Is there a gap in a qutrit chain with the moves 01 ↔ 02, 10 ↔ 20 and 12 ↔ 21?

Each site of an infinite chain has the states |0⟩, |1⟩, |2⟩, and H = Σhᵢ, where hᵢ acts on 2 consecutive sites as 3P₁ + P₂ + 3P₃ + (1/2)P₄, with orthogonal projectors on
P₁: |01⟩ − |02⟩
P₂: 2|10⟩ + |20⟩
P₃: 2|12⟩ − 3|21⟩
P₄: |11⟩
Bound Δ, the infimum of the positive spectrum over all finite defects and domain walls between zero-energy states.

All bounds are rounded outwards (lower ones down, upper ones up). The percentage width comes from the printed bounds, as does the percentage after “at least”, which is rounded down.

The moves conserve the count N(1) + N(2). Up to period 3, the repeating patterns on which no term acts are 0 and 2.

Upper bounds. H maps a finite defect in such patterns only to other shapes and positions of it, and any positive level among these is at least Δ (z is the Bloch phase per step, tried at ±1). A search of hundreds of defects for low levels gave these examples:
- …000 1 000… and …000 2 000… form a closed class, which stays in place. On it 10H = [[23,−11], [−11,17]]. Here the lowest level is (20 − √130)/10 ≤ 0.8599.
- …000 11 000…, …000 21 000…, …000 12 000… and …000 22 000… form a closed class, which stays in place. On it 130H = [[364,−195,52,0], [−195,569,−180,52], [52,−180,341,−195], [0,52,−195,221]]. Here the lowest level is at most 0.5155, a root of 1300x⁴ − 14950x³ + 53305x² − 67555x + 22614.
- …222 1 222… only hops, in steps of 1. On it 13H = 39 − 18z − 18z⁻¹. At z = 1 this is 3/13.
- …000 222211 222… reaches more than 1000 shapes. Keeping 3, 10, 40, 200, 1000 of them, always adding the narrowest neighbour (widths up to 6, 6, 6, 8, 10), and minimizing ⟨H²⟩/⟨H⟩, which ignores zero modes, gives Δ ≤ 4.62, 4.07, 0.150, 0.0724, 0.0662.

On 3 sites, h₁+h₂ splits the strings on which it acts into connected classes:
001 002: [[3,−3], [−3,3]]/2, eigenvalues 0, 3
010 020: [[23,−11], [−11,17]]/10, characteristic polynomial 10x² − 40x + 27, eigenvalues (20 − √130)/10, (20 + √130)/10
011 012 021 022: [[52,0,−39,0], [0,63,−36,−39], [−39,−36,93,0], [0,−39,0,39]]/26, characteristic polynomial 52x⁴ − 494x³ + 1365x² − 1053x + 54, eigenvalues 0.0551, 1.18, 3.09, 5.18
100 200: [[4,2], [2,1]]/5, eigenvalues 0, 1
101 102 201 202: [[23,−15,4,0], [−15,23,0,4], [4,0,17,−15], [0,4,−15,17]]/10, eigenvalues 0, 1, 3, 4
110 120 210 220: [[169,52,0,0], [52,146,−180,0], [0,−180,374,52], [0,0,52,26]]/130, characteristic polynomial 650x⁴ − 3575x³ + 4715x² − 1385x + 27, eigenvalues 0.0210, 0.381, 1.41, 3.69
111: 1
112 121 211: [[37,−36,0], [−36,78,−36], [0,−36,67]]/26, characteristic polynomial 676x³ − 4732x² + 7999x − 2253, eigenvalues 0.351, 2.08, 4.57
122 212 221: [[12,−18,0], [−18,39,−18], [0,−18,27]]/13, eigenvalues 0, 21/13, 57/13

Lower bounds. Let εₘ be the least nonzero level of m consecutive terms with open ends. Terms more than 1 apart commute, so their products are ≥ 0, and ‖h‖ ≤ 3. Squaring the block and adding its translates, as Knabe did, then gives Δ ≥ (mεₘ − 3)/(m − 1), which no length below makes positive. More flexibly, a semidefinite program makes Σᵢⱼhᵢhⱼ/(m − |i − j|) − γΣhᵢ/m + Y⊗1 − 1⊗Y ≥ 0 on the block, where Y acts on the excited states of m − 1 terms, within each class of strings that they connect. Over all translates Y cancels and only distant products are missing, so H² ≥ γH and Δ ≥ γ.
m | largest matrix | εₘ ≥ | in the class of | unknowns in Y | γ | seconds
2 | 4 | 0.0209 | 110 | 4 | fails (≈ −0.45) | 0.02
3 | 8 | 0.0209 | 1100 | 41 | 0.0203 | 0.1
4 | 16 | 0.0209 | 11000 | 246 | 0.0581 | 0.2
5 | 32 | 0.0209 | 110000 | 1283 | 0.0635 | 1
6 | 64 | 0.0209 | 1100000 | 6575 | 0.0644 | 52
7 | 128 | 0.0209 | 11000000 | – | not run | 0.7

What mattered at m = 5. Each version of that inequality is limited by a worst block state (uncertified), whose products at distance 0, 1, … add up to about the best γ, in units of its energy. With Y = 0 it has 1, 5, 15, 31, 48% of its energy on successive terms, whereas Y forces equal shares.
version | % of its energy in the leading parts of h | products by distance | γ
Y = 0 | P₃: 49, P₂: 47, P₄: 4 | 1.958, −2.345, 0.032, 0.013, 0.004 | none
no products beyond distance 1 | P₄: 49, P₃: 25, P₁: 22, P₂: 4 | 1.691, −1.761 | none
full | P₄: 62, P₁: 19, P₃: 18, the rest: 1 | 1.4324, −1.4435, 0.0678, 0.0059, 0.0010 | 0.0635

So 0.0644 ≤ Δ ≤ 0.0662, a width of 2.7% of the upper bound. The level ε₇ ≤ 0.0210, with 61, 39, ≈0, ≈0, ≈0, ≈0, ≈0% of its energy on successive terms (averaged over its degenerate states), lies at least 67% below Δ: the ends put it inside the bulk gap.